Cutting a 12-site piece of the square lattice into fragments: lower bounds in the attractive Hubbard model

The sites, with one orbital each, lie on a square grid:

 1   2   3   4
 5   6   7   8   9
            10  11  12

The 15 nearest-neighbour bonds are 1–2–3–4, 5–6–7–8–9, 10–11–12, 1–5, 2–6, 3–7, 4–8, 8–10 and 9–11. The Hamiltonian is H = −t Σ hᵢⱼ + U Σ nᵢ↑nᵢ↓, where hᵢⱼ = Σσ (c†ᵢσ cⱼσ + h.c.) hops along a bond. Here t = 1 and U = −2, so energies are in units of t.

We bound E₀, the lowest energy of this finite lattice model with 11 electrons, using interacting pieces of at most six sites.

Bounds are rounded outwards (lower ones down, upper ones up). Gaps and percentages come from the printed numbers.

From above, the best determinant found gives −20.364 and a Lanczos vector of spin 1/2 over 731,808 determinants gives E₀ ≤ −21.069, with a hopping energy of −14.3. For a lower bound, put xᵢ = nᵢ − 1 and qᵢ = xᵢ²/2. Since Σxᵢ = −1, the on-site terms equal −2Σqᵢ + 1, and any multiple μ(Σxᵢ + 1) can be subtracted. If H is cut into pieces, E₀ is at least the sum of their lowest eigenvalues, each taken over all electron numbers N and spins S (Anderson's bound).

Start with the squares with linking pieces. A linking piece is a bond that those rings miss, with its neighbours if that makes at most six. Each term is shared equally among those of the five pieces that contain it. Here μ = 0, which leaves a constant of 1.

piece | how many | N, S | energy ≥
−(h₁₂ + h₁₅ + h₅₆) − (1/2)h₂₆ − 2(q₁ + q₅) − (q₂ + q₆) | 1 | 4, 0 | −5.91925
−(h₂₃ + h₆₇) − (1/2)(h₂₆ + h₃₇) − (q₂ + q₃ + q₆ + q₇) | 1 | 4, 0 | −5.13251
−(h₃₄ + h₄₈ + h₇₈) − (1/2)h₃₇ − (q₃ + q₇ + q₈) − 2q₄ | 1 | 4, 0 | −5.59394
−(h₈₉ + h₈,₁₀) − (1/2)(h₉,₁₁ + h₁₀,₁₁) − (q₈ + q₉ + q₁₀ + q₁₁) | 1 | 4, 0 | −4.54925
−(1/2)(h₉,₁₁ + h₁₀,₁₁) − h₁₁,₁₂ − (q₉ + q₁₀ + q₁₁) − 2q₁₂ | 1 | tie, 2 to 6 electrons | −4.23504

So E₀ ≥ 1 − 5.91925 − 5.13251 − 5.59394 − 4.54925 − 4.23504 = −24.42999. The pieces' ground states disagree: ⟨h₃₇⟩ is −0.30 in {3, 4, 7, 8} but 0.02 in {2, 3, 6, 7} (the symmetry-averaged trial state has 0.61), and ⟨q₁₁⟩ is 0.310 in {9, 10, 11, 12} but 0.445 in {8, 9, 10, 11} (the trial state has 0.310). Moving a little of a term to the piece where it contributes the higher energy raises the sum.

The next table tunes the shares, then adds a free-electron piece that spans the whole graph (its minimum is −Σ|one-electron levels|), and then lets overlapping pieces trade terms Sᵢ·Sⱼ, xᵢxⱼ and longer hops that cancel in the sum. Each entry has its own tuned μ. A piece that lies inside a larger one is dropped.

pieces | how many | sites in each | equal | tuned | free piece | trades | gap/hopping energy | seconds
bonds | 15 | 2 | −34.82 | −34.56 | −24.85 | −24.85 | 26% | 1.3
stars (a site and its neighbours) | 11 | 3–5 | −25.59 | −23.91 | −23.21 | −23.16 | 15% | 2.0
connected triples | 26 | 3 | −27.93 | −27.08 | −23.85 | −23.79 | 19% | 3.7
squares with linking pieces | 5 | 4 | −24.43 | −24.01 | −23.07 | −23.02 | 14% | 1.0
connected sets of four | 39 | 4 | −27.19 | −23.05 | −22.83 | −22.62 | 11% | 19
fused squares (joined in pairs where they share a bond) with linking pieces | 4 | 4–6 | −23.65 | −22.68 | −22.44 | −22.26 | 8.3% | 5.5

For the fused squares with linking pieces, the three steps remove 38%, 9% and 7% of the equal shares' gap.

Here is a whole certificate on the fused squares with linking pieces, with the shares from the column “free piece” rounded. Here μ = 0, which leaves a constant of 1. A piece's slack is its mean in the trial state less its bound.

piece | copies | N, S | energy ≥ | slack
−0.9(h₁₂ + h₁₅ + h₅₆) − 0.3h₂₃ − 0.7h₂₆ − 0.1h₃₇ − 0.4h₆₇ − 2(q₁ + q₂ + q₅) + 0.3q₃ − 2.2q₆ − 0.2q₇ | 1 | 6, 0 | −6.974 | 0.311
−0.4h₂₃ − 0.1h₂₆ − 0.7h₃₄ − 0.6h₃₇ − 0.5(h₄₈ + h₇₈) − 0.3h₆₇ − 2.3q₃ − 2q₄ + 0.2q₆ − 1.8q₇ − 1.3q₈ | 1 | 6, 0 | −5.567 | 0.475
−0.5(h₈₉ + h₈,₁₀) − 0.4(h₉,₁₁ + h₁₀,₁₁) − 0.7q₈ − 2(q₉ + q₁₀) + 0.2q₁₁ | 1 | 4, 0 | −3.428 | 0.265
−0.4(h₉,₁₁ + h₁₀,₁₁) − 0.9h₁₁,₁₂ − 2.2q₁₁ − 2q₁₂ | 1 | tie, 2 to 6 electrons | −3.432 | 0.130
−0.1(h₁₂ + h₁₅ + h₅₆ + h₁₁,₁₂) − 0.3(h₂₃ + h₃₄ + h₃₇ + h₆₇) − 0.2(h₂₆ + h₉,₁₁ + h₁₀,₁₁) − 0.5(h₄₈ + h₇₈ + h₈₉ + h₈,₁₀) | 1 | free | −4.127 | 0.279

So E₀ ≥ 1 − 6.974 − 5.567 − 3.428 − 3.432 − 4.127 = −22.528. The slacks add up to 1.460, which is this certificate's gap up to rounding, and 33% of that lies in the piece on {2, 3, 4, 6, 7, 8}. The best entry in the table of all the cuts gives −22.26 ≤ E₀ ≤ −21.069.